The hyperfine ground state of a donor with 49 nuclei

A spin 1/2, S₁, has H = Σ A S₁·I (model values, MHz) with 1 × ⁷⁵As (I = 3/2, A = 60), 6 × ²⁹Si (I = 1/2, A = 15), 6 × ²⁹Si (I = 1/2, A = 12), 12 × ²⁹Si (I = 1/2, A = 6), 12 × ²⁹Si (I = 1/2, A = 5) and 12 × ²⁹Si (I = 1/2, A = 2). Bound the lowest energy E₀.

Bounds are rounded outwards (lower ones down, upper ones up), term by term in the sums for δ. Errors come from the printed bounds.

E₀ is at least the sum of the minima of H's parts, and for spins a ≤ b a dot product lies between −a(b+1) and ab. Nucleus by nucleus, E₀ ≥ −60×(1/2)×(3/2 + 1) − 6×15×(1/2)×(1/2 + 1) − 6×12×(1/2)×(1/2 + 1) − 12×6×(1/2)×(1/2 + 1) − 12×5×(1/2)×(1/2 + 1) − 12×2×(1/2)×(1/2 + 1) = −313.5.

Call the groups' total spins S₂ to S₇. A star of bonds has no sign problem, so by Perron–Frobenius the ground state has each at its largest size, K = 3/2 for S₂, 6×1/2 = 3 for S₃, 6×1/2 = 3 for S₄, 12×1/2 = 6 for S₅, 12×1/2 = 6 for S₆ and 12×1/2 = 6 for S₇. Lieb–Mattis gives its total spin, S = |3/2 + 3 + 3 + 6 + 6 + 6 − 1/2| = 25. The collinear state gives E₀ ≤ −(1/2)×(60×3/2 + 15×3 + 12×3 + 6×6 + 5×6 + 2×6) = −124.5, and group by group E₀ ≥ −60×(1/2)×(3/2 + 1) − 15×(1/2)×(3 + 1) − 12×(1/2)×(3 + 1) − 6×(1/2)×(6 + 1) − 5×(1/2)×(6 + 1) − 2×(1/2)×(6 + 1) = −174.5.

Slice the couplings into nested layers, each with one coupling to a sum of spins S(…):
  45 S₁·S₂ ≥ −45×(1/2)×(3/2 + 1) = −56.25
  3 S₁·S(2,3) ≥ −3×(1/2)×(9/2 + 1) = −8.25
  6 S₁·S(2,3,4) ≥ −6×(1/2)×(15/2 + 1) = −25.5
  S₁·S(2,3,4,5) ≥ −1×(1/2)×(27/2 + 1) = −7.25
  3 S₁·S(2…6) ≥ −3×(1/2)×(39/2 + 1) = −30.75
  2 S₁·S(2…7) ≥ −2×(1/2)×(51/2 + 1) = −26.5
So E₀ ≥ −154.5.

For spin 1/2 and A > 0 the ground state has every group up and the central spin down, mixed with single flip-flops. Its energy is −ΣAK/2 − δ, where the secular equation reads δ = Σ A²K/(2ΣAK + 2δ − A). Here 2ΣAK = 498 and A²K = 60²×3/2 = 5400, 15²×3 = 675, 12²×3 = 432, 6²×6 = 216, 5²×6 = 150, 2²×6 = 24. The right side falls with δ, so upper and lower bounds alternate, starting from half the largest A:
  δ ≤ 30 gives δ ≥ 5400/498 + 675/543 + 432/546 + 216/552 + 150/553 + 24/556 ≥ 10.84 + 1.24 + 0.79 + 0.39 + 0.27 + 0.04 = 13.57
  δ ≥ 13.57 gives δ ≤ 5400/465.14 + 675/510.14 + 432/513.14 + 216/519.14 + 150/520.14 + 24/523.14 ≤ 11.61 + 1.33 + 0.85 + 0.42 + 0.29 + 0.05 = 14.55
  δ ≤ 14.55 gives δ ≥ 5400/467.1 + 675/512.1 + 432/515.1 + 216/521.1 + 150/522.1 + 24/525.1 ≥ 11.56 + 1.318 + 0.838 + 0.414 + 0.287 + 0.045 = 14.462
  δ ≥ 14.462 gives δ ≤ 5400/466.924 + 675/511.924 + 432/514.924 + 216/520.924 + 150/521.924 + 24/524.924 ≤ 11.566 + 1.319 + 0.839 + 0.415 + 0.288 + 0.046 = 14.473
So E₀ ≥ −(498/4 + 14.473) = −138.973, and E₀ ≤ −138.962.

From above, couple spins of sizes a and b to c (a ⊗ b → c), step by step. In a coupled state Sᵢ acts as gᵢS(X) (projection theorem), with g = 1 at first. Joining X to Y adds the energy G times the product S(X)·S(Y), where G = Σ A gᵢgⱼ over the bonds between them:
  Align S(2,3,4) to 15/2: g = 1/5 for spin 3/2 and 2/5 for spin 3.
  Align S(5,6,7) to 18: g = 1/3.
  S₁ with S(2,3,4), 1/2 ⊗ 15/2 → 7: product (56 − 0.75 − 63.75)/2 = −4.25, G = 60×(1/5) + 15×(2/5) + 12×(2/5) = 22.8, energy −96.9; g scales by (0.75 − 4.25)/56 = −1/16 and 17/16.
  S(1,2,3,4) with S(5,6,7), 7 ⊗ 18 → 25: product (650 − 56 − 342)/2 = 126, G = 6×(−1/16)×(1/3) + 5×(−1/16)×(1/3) + 2×(−1/16)×(1/3) = −13/48, energy −34.125.
So E₀ ≤ −96.9 − 34.125 = −131.025, with S = 25.

Diagonalizing 7 states certifies −138.9699 ≤ E₀ ≤ −138.9698 MHz. Measured from the upper end, and relative to the 14.4698 that it gains below the collinear state, the errors are 1206% for nuclei, 246% for groups, 107% for layers, 0.022% for δ's lower bound on E₀ and 55% for the coupled state. At total Sᶻ = 25, ⟨Sᶻ⟩ ≈ −0.443 for S₁, 1.453 for S₂, 2.995 for S₃, 2.997 for S₄, 5.998 for S₅, 5.999 for S₆ and 6.000 for S₇, which add up to it apart from rounding.